A pentagon in the magnetic field B = 2

The vertices are (0, 0), (4, 0), (4, 3), (1, 4) and (0, 3). Bound the lowest eigenvalue λ₁ of the continuum (−i∇ − A)², with curl A = B and hard walls.

Bounds, including that on |A|, are rounded outwards (lower ones down, upper ones up). Percentages come from the printed bounds.

The flux is 2×14/2π = 4.46 quanta. Take A = B(−0.5y + 0.8, 0.5x − 1).

corner | A/B | squared
(0, 0) | (0.8, −1) | 1.64
(4, 0) | (0.8, 1) | 1.64
(4, 3) | (−0.7, 1) | 1.49
(1, 4) | (−1.2, −0.5) | 1.69
(0, 3) | (−0.7, −1) | 1.49

So |A| ≤ 1.3B, and by the triangle inequality no √λₙ moves faster than 1.3 per unit of B. If the bound so carried for level n exceeds Ritz value n − 1, Lehmann–Goerisch restores tight lower bounds below n. Each step thus spends at least one level. At B = 0, where Lehmann–Goerisch starts the chain from Liu's bound on a higher level, 1.3931 ≤ λ₁ ≤ 1.3932. Each row carries one bound to the next field, checks it against the Ritz value below it, and encloses λ₁ there.

at the old B | new B | carried bound | Ritz | λ₁
λ₃₆ ≥ 37.61 | 0.02 | (√37.61 − 0.026)² ≥ 37.29 | λ₃₅ ≤ 36.81 | 1.393 to 1.394
λ₃₁ ≥ 32.33 | 0.04 | (√32.33 − 0.026)² ≥ 32.03 | λ₃₀ ≤ 31.53 | 1.393 to 1.394
λ₂₆ ≥ 28.61 | 0.1 | (√28.61 − 0.078)² ≥ 27.78 | λ₂₅ ≤ 26.27 | 1.395 to 1.396
λ₂₃ ≥ 25.43 | 0.16 | (√25.43 − 0.078)² ≥ 24.64 | λ₂₂ ≤ 23.82 | 1.398 to 1.399
λ₂₀ ≥ 22.67 | 0.18 | (√22.67 − 0.026)² ≥ 22.42 | λ₁₉ ≤ 21.84 | 1.400 to 1.401
λ₁₉ ≥ 21.63 | 0.32 | (√21.63 − 0.182)² ≥ 19.97 | λ₁₈ ≤ 19.52 | 1.416 to 1.417
λ₁₇ ≥ 19.00 | 0.34 | (√19.00 − 0.026)² ≥ 18.77 | λ₁₆ ≤ 18.43 | 1.419 to 1.420
λ₁₆ ≥ 18.28 | 0.46 | (√18.28 − 0.156)² ≥ 16.97 | λ₁₅ ≤ 16.70 | 1.440 to 1.441
λ₁₄ ≥ 16.33 | 0.54 | (√16.33 − 0.104)² ≥ 15.50 | λ₁₃ ≤ 15.24 | 1.458 to 1.459
λ₁₃ ≥ 15.15 | 0.62 | (√15.15 − 0.104)² ≥ 14.35 | λ₁₂ ≤ 14.09 | 1.479 to 1.480
λ₁₂ ≥ 14.04 | 0.72 | (√14.04 − 0.13)² ≥ 13.08 | λ₁₁ ≤ 12.88 | 1.508 to 1.509
λ₁₁ ≥ 12.83 | 0.8 | (√12.83 − 0.104)² ≥ 12.09 | λ₁₀ ≤ 11.87 | 1.535 to 1.536
λ₁₀ ≥ 11.85 | 0.92 | (√11.85 − 0.156)² ≥ 10.80 | λ₉ ≤ 10.72 | 1.580 to 1.581
λ₉ ≥ 10.65 | 1 | (√10.65 − 0.104)² ≥ 9.982 | λ₈ ≤ 9.823 | 1.613 to 1.614
λ₈ ≥ 9.800 | 1.1 | (√9.800 − 0.13)² ≥ 9.002 | λ₇ ≤ 8.921 | 1.658 to 1.659
λ₇ ≥ 8.906 | 1.28 | (√8.906 − 0.234)² ≥ 7.564 | λ₆ ≤ 7.470 | 1.749 to 1.750
λ₆ ≥ 7.459 | 1.42 | (√7.459 − 0.182)² ≥ 6.497 | λ₅ ≤ 6.380 | 1.827 to 1.828
λ₅ ≥ 6.372 | 1.54 | (√6.372 − 0.156)² ≥ 5.608 | λ₄ ≤ 5.572 | 1.899 to 1.900
λ₄ ≥ 5.557 | 1.8 | (√5.557 − 0.338)² ≥ 4.077 | λ₃ ≤ 3.987 | 2.071 to 2.072
λ₃ ≥ 3.983 | 2 | (√3.983 − 0.26)² ≥ 3.012 | λ₂ ≤ 2.832 | 2.21632 to 2.21635

After 20 steps with 531 quintic functions (5.0 s), 2.21632 ≤ λ₁ ≤ 2.21635, a width of 0.0036% of the magnetic shift, which is about 2.21635 − 1.3931 = 0.82325. Also 2.831 ≤ λ₂ ≤ 2.832. The Landau bound λ₁ ≥ B reaches 90% of λ₁, and the diamagnetic bound, which is the field-free 1.3931, reaches 63%. Uncertified, the field-free state has the position covariance C ≈ [0.508, −0.031; −0.031, 0.427], so its shift B² det C/tr C ≈ 0.924 in the best linear gauge is 1.12 times the true one.